A conformal image of the disc, of degree 6

The region is the image of |z| < 1 under f = z + z²/2 + z³/6 + z⁴/8 + z⁵/20 + z⁶/24. Bound the lowest eigenvalue λ of the continuum −∇² with a hard wall.

Bounds are rounded outwards (lower ones down, upper ones up). Gaps and percentages come from the printed bounds.

Here f′ = 1 + z + z²/2 + z³/2 + z⁴/4 + z⁵/4. As (1 − z)f′ = 1 − z²/2 − z⁴/4 − z⁶/4 has a positive real part, f is close-to-convex and so one-to-one (Kaplan). Pulled back to the disc, with z = r exp(iθ), the problem is −∇²ψ = λ|f′|²ψ. The area is π(1 + 1/2 + 1/12 + 1/16 + 1/80 + 1/96) ≤ 1.66875π, so with j = 2.4048255…, Faber–Krahn gives λ ≥ j²/1.66875 ≥ 3.465. The trial state 1 − r² gives λ ≤ 1/(1/6 + 1/24 + 1/240 + 1/480 + 1/3360 + 1/5376) ≤ 4.650. The torsion function solves −∇²w₁ = |f′|² term by term:

source | term of w₁ | ∫source×w₁/π
1 | (1 − r²)/4 | 197/1120
r² | (1 − r⁴)/16 | 0.061063
r⁴/4 | (1 − r⁶)/144 | 0.007824
r⁶/4 | (1 − r⁸)/256 | 0.004773
r⁸/16 | (1 − r¹⁰)/1600 | 0.000805
r¹⁰/16 | (1 − r¹²)/2304 | 0.000580
2r × cos θ | (r − r³)/4 × cos θ | 0.056622
r³ × cos θ | (r − r⁵)/24 × cos θ | 0.014469
r⁵/2 × cos θ | (r − r⁷)/96 × cos θ | 0.004406
r⁷/4 × cos θ | (r − r⁹)/320 × cos θ | 0.001485
r⁹/8 × cos θ | (r − r¹¹)/960 × cos θ | 0.000535
r² × cos 2θ | (r² − r⁴)/12 × cos 2θ | 31/5040
r⁴ × cos 2θ | (r² − r⁶)/32 × cos 2θ | 0.003771
r⁶/4 × cos 2θ | (r² − r⁸)/240 × cos 2θ | 0.000638
r⁸/4 × cos 2θ | (r² − r¹⁰)/384 × cos 2θ | 0.000461
r³ × cos 3θ | (r³ − r⁵)/16 × cos 3θ | 0.002269
r⁵/2 × cos 3θ | (r³ − r⁷)/80 × cos 3θ | 0.000765
r⁷/4 × cos 3θ | (r³ − r⁹)/288 × cos 3θ | 0.000275
r⁴/2 × cos 4θ | (r⁴ − r⁶)/40 × cos 4θ | 1/2800
r⁶/2 × cos 4θ | (r⁴ − r⁸)/96 × cos 4θ | 0.000257
r⁵/2 × cos 5θ | (r⁵ − r⁷)/48 × cos 5θ | 1/8064

The last column adds up to m₁ ≤ 0.34353. The disc with the same torsional rigidity πm₁ has a lower level (Kohler-Jobin), so λ ≥ j²/√(8m₁) ≥ 3.4885. Iterate −∇²wₙ₊₁ = |f′|²wₙ exactly, with mₙ = ∫|f′|²wₙ/π and m₀ = area/π. Then wₙ has the energy m₂ₙ₋₁/m₂ₙ, an upper bound, and the variance m₂ₙ₋₂/m₂ₙ − (m₂ₙ₋₁/m₂ₙ)². From below, Payne–Rayner's (∫ψ)² ≥ (4π/λ)∫ψ² gives λ²ⁿ⁺¹ ≥ 4/m₂ₙ, and Temple can use λ₂ ≥ 6.93, twice Faber–Krahn's bound (Krahn–Szegő).

n | m₂ₙ₋₁ | m₂ₙ | variance | Payne–Rayner | Temple | upper | Temple's gap/upper | time so far
1 | 0.3435238 | 0.09465717 | 4.46 | 3.4831 | 2.278 | 3.630 | 37% | 4 ms
2 | 0.02691192 | 0.007690039 | 0.062 | 3.4932 | 3.481 | 3.500 | 0.54% | 20 ms
3 | 0.002199409 | 0.0006291537 | 0.002063 | 3.4940 | 3.49522 | 3.49583 | 0.017% | 70 ms

The best mixtures of the first two, three and four iterates put λ in [3.4877, 3.4963], [3.495664, 3.495685] and [3.495683, 3.495684]. Against the last upper bound, Faber–Krahn is 0.88% too low, and Kohler-Jobin 0.21%.